Moment hierarchy for the spin-1 Heisenberg model on the bond-decorated NbO net

Spins 1 sit on the infinite NbO net with an extra site on every bond. Its 3D cell has nine sites (A1 to A3, B1 to B6), and B6(0,0,1) is B6 shifted by (0,0,1) cells. Each cell's twelve bonds are equivalent, with J = 1: A1–B1, A1–B2, A1–B3, A1–B6(0,0,1), A2–B1, A2–B3(1,1,0), A2–B4, A2–B5(0,1,1), A3–B2(1,0,0), A3–B4, A3–B5, A3–B6.
H = Σ J Sᵢ·Sⱼ counts each bond once, with ħ = 1. Bound the ground-state energy per site, e.

Bounds and proved ranges are rounded outwards (lower ends down, upper ends up). Gaps and percentages come from the printed numbers.

Let c be the mean of ⟨S·S⟩ over the bonds. Then e = (4/3)c. Squares give a first bound. Their four-spin terms cancel by S×S = iS, and an unbonded pair is given its extreme S·S.
Let S be A1's spin, and L the sum over B1, B2, B3, B6(0,0,1). For U = −5S − L + iS×L and V = 5 + S·L,
  0 ≤ U†·U + V² = 75 + 27S·L + 3L².
On average S·L = 4c and L² ≤ 20, so 108c ≥ −135.
Multiplying by 1/81 gives e ≥ −1.6667.

Any state bounds e from above. These repeat a unit along the given cell vectors, perhaps with commuting or disjoint gates on top, so that interval arithmetic can evaluate them on the infinite lattice.
optimized unit | repeated by | e ≤
nine unentangled spins | (1,0,0) (0,1,0) (0,0,1) | −1.3333
nine spins with 12 commuting gates exp(−iθSᶻSᶻ), one a bond, in local axes | (1,0,0) (0,1,0) (0,0,1) | −1.5732
one 10-site and one 8-site cluster | (1,1,0) (1,0,1) (0,1,1) | −1.5148
one 10-site and one 8-site cluster joined by five 3-site gates | (1,1,2) (1,0,0) (0,1,0) | −1.6087

The matrix ⟨P†Q⟩ over any list of operators is positive semidefinite in every state. A ground state averaged over symmetries keeps its energy, so entries can be equated under translations and 48 point operations, and many vanish or coincide by spin symmetries and time reversal. Optimizing over the remaining entries, or moments, is a semidefinite program, whose dual certificate is verified in interval arithmetic. Lists are centred on A1 and B1, with 1 included, and reach is the sum of an operator's sites' distances from the centre, in bonds. For example, with A1, B1, B2 as sites 0 to 2, the matrix's real part, summed over components, includes
P \ Q | S₀ | S₁ | S₂ | iS₀×S₁ | iS₀×S₂
S₀ | 2 | c | c | −c | −c
S₁ | c | 2 | ⟨S₁·S₂⟩ | c | 0
S₂ | c | ⟨S₁·S₂⟩ | 2 | 0 | c
iS₀×S₁ | −c | c | 0 | 4 − c − ⟨(S₀·S₁)²⟩ | 2⟨S₁·S₂⟩ − Re⟨(S₀·S₁)(S₀·S₂)⟩
iS₀×S₂ | −c | 0 | c | 2⟨S₁·S₂⟩ − Re⟨(S₀·S₁)(S₀·S₂)⟩ | 4 − c − ⟨(S₀·S₂)²⟩

rung | operators added (how many at each centre) | moments | e ≥ | relative gap to −1.6087 | seconds
1 | Sᵢ to reach 1 (5+3) | 4 | −2.6667 | 66% | <0.1
2 | Sᵢ to reach 7 (173+139) | 196 | −2.6667 | 66% | 0.7
3 | Sᵢ·Sⱼ on bonds to reach 9 (68+50) | 295 | −2.6667 | 66% | 0.8
4 | Sᵢ×Sⱼ on bonds to reach 7 (32+32) | 395 | −1.7105 | 6.3% | 2
5 | rank-2 SᵢSⱼ on bonds to reach 7 (32+32) | 395 | −1.7105 | 6.3% | 2
6 | products of spins two steps apart to reach 4 (66+57) | 730 | −1.6333 | 1.5% | 3
7 | three-spin products to reach 5 (40+52) | 1301 | −1.6235 | 0.92% | 5
8 | Sᵢ×Sⱼ on bonds to reach 11 (104+104); rank-2 SᵢSⱼ on bonds to reach 9 (68+50); products of spins two steps apart to reach 8 (246+219); three-spin products to reach 11 (184+220) | 4462 | −1.6223 | 0.85% | 79
Rank 2 is the symmetric traceless part of the tensor product, and pairs two steps apart get all three products. Three-spin products live on connected triples, as Sᵢ(Sⱼ·Sₖ) and Sᵢ·(Sⱼ×Sₖ). The levels of a four-arm star require 4c ≥ −5, but rungs 1, 2, 3, 4 and 5 have −8.000, −8.000, −8.000, −5.132 and −5.132. Rung 6 has −4.900. Here and below, a list inherits the bound of any list that it contains, where that is higher than its own solve gave.

Starting from rung 7's −1.6235, each group of operators is either dropped or extended by one shell, and the extensions' gains were used to choose rung 8:
operators | e ≥ if dropped | next reach (how many) | moments | e ≥ if extended
Sᵢ | −1.6650 | 8 (223+233) | 1580 | −1.6235
Sᵢ·Sⱼ on bonds | −1.6303 | 11 (104+104) | 1420 | −1.6235
Sᵢ×Sⱼ on bonds | −1.7375 | 9 (68+50) | 1469 | −1.6235
rank-2 SᵢSⱼ on bonds | −1.6236 | 9 (68+50) | 1469 | −1.6235
products of spins two steps apart | −1.6297 | 6 (138+111) | 1614 | −1.6229
three-spin products | −1.6333 | 6 (88+76) | 1680 | −1.6228
Dropping Sᵢ×Sⱼ on bonds costs most, 0.114 or 770% of that rung's gap. Adding products of spins two steps apart gained 0.0772 at first, but only 0.0062 of that is lost by dropping them now.

Rung 8 raises the −1.6667 worked out above to −1.6223, with a separate certificate that isn't printed. So −1.6223 ≤ e ≤ −1.6087, which is 0.2754 to 0.2890 below the unentangled state's −1.3333. Quantum Monte Carlo on 576 sites at temperature 1/20 gives an uncertified −1.6126 ± 0.0004, 71% of the way from the lower bound to the upper. Minimizing and maximizing a mean under rung 7 and e ≤ −1.6087 bounds it too.
symmetry-averaged mean | rung 8, uncertified | proved range
S·S on A1–A2 (2 steps) | 0.766 | 0.633 to 0.878 (valid, but the solve stopped short)
S·S on A1–B4 (3 steps) | −0.778 | −0.915 to −0.611
S·S on A1–B6(−1,0,0) (3 steps) | −0.778 | −0.944 to −0.575 (valid, but the solve stopped short)
S·S on A1–A3 (4 steps) | 0.672 | 0.388 to 0.864 (valid, but the solve stopped short)
S·S on A1–A1(1,1,0) (4 steps) | 0.672 | 0.335 to 0.901 (valid, but the solve stopped short)